Onsager's lower bound for Mo³⁷⁺

Mo³⁷⁺ (boron-like molybdenum) has 5 electrons and a fixed nucleus, with H = Σᵢ(−½∇ᵢ² − 42/rᵢ) + W (continuum, nonrelativistic, atomic units), where W sums 1/rᵢⱼ over 10 pairs. Bound its lowest energy E by replacing W with a one-electron potential.

Bounds are rounded outwards (lower ones down, upper ones up). Gaps and percentages come from the printed numbers.

The Hartree–Fock determinant 1s² 2s² 2p ²P° gives E ≤ −2329.1. Its repulsion, 94.6, is a spherical Hartree energy of 133.8 less X = 39.2 for exchange and self-interaction. Dropping W leaves hydrogenic shells with 2 and 3 electrons, so E ≥ −42²(2/2 + 3/8) = −2425.5.

Smear each electron into a unit cloud ∝ exp(−|x − xᵢ|²/s²). By Newton's theorem two clouds repel by at most 1/rᵢⱼ, and the 5 clouds minus any screening charge σ have positive Coulomb energy, a square that we drop. If σ is a sum of Gaussians with charges q and radii a,

W ≥ Σᵢu(rᵢ) − D,  u(r) = Σq erf(r/√(a² + s²))/r − 1/(√(2π)s),  D = ΣΣqq′/√(π(a² + a′²)).

The electrons are now independent, so E is at least the sum of the 5 lowest levels of −½∇² − 42/r + u, less D. One Gaussian, with q = 4.76, a = 0.097 and s = 0.059, makes u = 4.76 erf(r/√0.01289)/r − 1/(0.059√(2π)) and D = 4.76²/(0.097√(2π)) ≤ 93.19. Sturm counts bound the levels from below, per electron: 1s² −843.37, 2s² −196.15, 2p −192.84, so E ≥ −2271.88 − 93.19 ≥ −2365.1.

Mean radii run from 0.036 to 0.15, so let each electron take, at each r, the allowed s that makes u largest. Each row refits the parameters (the first four rows start from the later ones), and its gap is measured from −2329.1.

Gaussians in σ | total charge | allowed widths | E ≥ | gap | gap/X | seconds
1 | 4.76 | 0.059 | −2365.1 | 36.0 | 0.918 | 0.7
2 | 4.98 | 0.057 | −2364.6 | 35.5 | 0.906 | 0.3
2 | 5 | 0.036, 0.081 | −2359.4 | 30.3 | 0.773 | 0.4
2 | 5 | 0.034, 0.06, 0.1 | −2358.3 | 29.2 | 0.745 | 0.3
1 | 4.38 | all | −2360.0 | 30.9 | 0.788 | 0.3
2 | 4.93 | all | −2357.2 | 28.1 | 0.717 | 0.4

Of the first row's gap, more Gaussians alone remove 1.4%, free widths alone 14%, and both 22%.

With the single width 0.057, (q, a) = (1.63, 0.061), (3.35, 0.13) gives D ≤ 94.73 and, per electron, the lower bounds 1s² −842.59, 2s² −195.98, 2p −192.68, so E ≥ −2269.82 − 94.73 ≥ −2364.6.

The last row's (q, a) = (1.94, 0.041), (2.99, 0.14) gives D ≤ 106.97 (the unrounded sum of self-energies near 36.6, 25.5 and a cross term near 44.9). At a few radii, with one term for each Gaussian and the smeared electron's self-energy last, adding the terms as rounded:

r | best s | u(r) | screened charge 42 − ru
0.02 | 0.029 | 41.4 + 23.4 − 13.8 = 51.0 | 41.0
0.05 | 0.040 | 30.4 + 22.3 − 10.0 = 42.7 | 39.9
0.1 | 0.064 | 18.2 + 19.2 − 6.2 = 31.2 | 38.9
0.2 | 0.12 | 9.5 + 13.1 − 3.3 = 19.3 | 38.1

Its lowest levels, beside those of the bare nucleus:

subshell | electrons | −42²/2n² | level ≥ | running sum
1s | 2 | −882 | −835.31 | −1670.62
2s | 2 | −221 | −194.24 | −2059.10
2p | 1 | −221 | −191.07 | −2250.17

So E ≥ −2250.17 − 106.97 ≥ −2357.2, and the gap of 28.1 is 1.2% of the upper bound's size and 30% of the repulsion. Deleting each Gaussian in turn, without refitting, costs 26 and 25.

Evaluating each step in the determinant splits the gap (uncertified):

source | first row | last row
smearing | 22.91 | 15.35
square: clouds about their spherical mean | 12.28 | 12.44
square: that mean minus σ | 0.50 | 0.04
the rest: orbital relaxation, mesh and rounding | 0.31 | 0.27

The hole energy, u minus the potential of σ, stands in for exchange. Per electron:

orbital | ⟨r⟩ | s there | exchange | hole energy | ratio
1s | 0.036 | 0.034 | −13.6 | −19.0 | 1.4
2s | 0.15 | 0.090 | −3.75 | −7.35 | 2.0
2p | 0.13 | 0.080 | −4.52 | −8.53 | 1.9

Summed over the determinant's electrons, hole energies overshoot exchange by 11 and 11 in shells n = 1 and 2. The gap is 15% of the 2p orbital's binding energy, 189.